Heisenberg star of four spins with a mode that reaches one spin

With Pauli matrices X, Y, Z, and no cut-off on the quanta, whose energy is the unit,
H = h + a†a + gV(a + a†), g = 2,
h = 0.25(X₁X₂ + Y₁Y₂ + Z₁Z₂ + X₁X₃ + Y₁Y₃ + Z₁Z₃ + X₁X₄ + Y₁Y₄ + Z₁Z₄),
V = Z₄.
Enclose the lowest energy E.

Bounds, which may include a small safety margin, are rounded outwards (lower ones down, upper ones up). Gaps come from the printed numbers.

h has the lowest level −1.250. With |A|² = A†A, dropping |a + gV|² leaves h − 4V² ≥ −5.250, where
V² = 1.
The bound ignores the commutators
C = [h, V] = −0.5i(X₁Y₄ − Y₁X₄),
D = [V, C] = −X₁X₄ − Y₁Y₄,
C†C = 0.5 − 0.5Z₁Z₄.

Eigenstates have ⟨[H, Va]⟩ = ⟨(C − V)a − gV²⟩ = 0. Adding cg times this and its adjoint turns the square into |a + g(1 − c)V − gcC|², and leaves h − g²[(1 + c²)V² − c(1 − c)D + c²C†C]. Its lowest level, a lower bound on E for any c, is at least −5.185 at c = 0.02, −5.163 at 0.03, −5.143 at 0.05, −5.216 at 0.1 and −5.427 at 0.15 (near the best of eleven values tried, 8 ms in all). For c = 0.05 the operator is
h − 4.01V² + 0.19D − 0.01C†C = −4.015 + 0.25(X₁X₂ + Y₁Y₂ + Z₁Z₂ + X₁X₃ + Y₁Y₃ + Z₁Z₃) + 0.06(X₁X₄ + Y₁Y₄) + 0.255Z₁Z₄.

The adiabatic bound works with the coordinate q = (a + a†)/2 instead. The zero-point energy of an oscillator of frequency κ gives a†a ≥ (1 − κ²)q² − (1 − κ)/2, and what is left can be minimized at each q. The lowest level of h + 4qV is concave in q, so it lies above its chords, and its slope is at most 4 in size. At q = 0, ±0.4, …, ±2.4 it is at least −1.251, −2.76, −4.342, −5.935, −7.53, −9.128, −10.726. With κ = 0.05 the worst piece is −1.138 − 3.995q + 0.9975q² − 0.475, at q ≈ 2.003, so E ≥ −5.614. A finer and wider grid gives −5.613 at κ = 0.05, and a coherent state at q = 2 gives E ≤ −5.127.

Ritz gives −2.719 with 1 quantum, −3.582 with 2, −4.503 with 4, −5.066 with 8 and −5.128065 with 16. From below, E ≥ x if every 16×16 pivot Fₙ = h + n − x − (n + 1)g²VFₙ₊₁⁻¹V is positive, where a completed square shows Fₙ ≥ n/2 for large n. With that and Ritz at 37 quanta, E is in [−5.1280770, −5.1280769] (40 ms). Relative to the shift from h's level (≈ 3.88) the gaps are 3.1% (square), 0.38% (commutator) and 12% (adiabatic).

uncertified means | h | D | C†C
lowest level at c = 0 | −1.25 | 1.11 | 0.78
at c = 0.05 | −1.18 | 0.28 | 0.79
Ritz state, with ⟨a†a⟩ ≈ 4.0 | −1.14 | 0.10 | 0.79

As g varies, with the lower bounds on the left:
g | square | commutator (c) | adiabatic (κ) | E | coherent state
0.5 | −1.500 | −1.480 (0.15) | −1.770 (0.55) | [−1.462, −1.461] | −1.448
1 | −2.250 | −2.191 (0.15) | −2.593 (0.25) | [−2.160, −2.159] | −2.152
1.5 | −3.500 | −3.412 (0.1) | −3.858 (0.1) | [−3.388, −3.387] | −3.385
2 | −5.250 | −5.143 (0.05) | −5.613 (0.05) | [−5.129, −5.128] | −5.127
3 | −10.250 | −10.131 (0.03) | −10.619 (0.05) | [−10.122, −10.121] | −10.121
4 | −17.250 | −17.137 (0.02) | −17.620 (0) | [−17.120, −17.119] | −17.119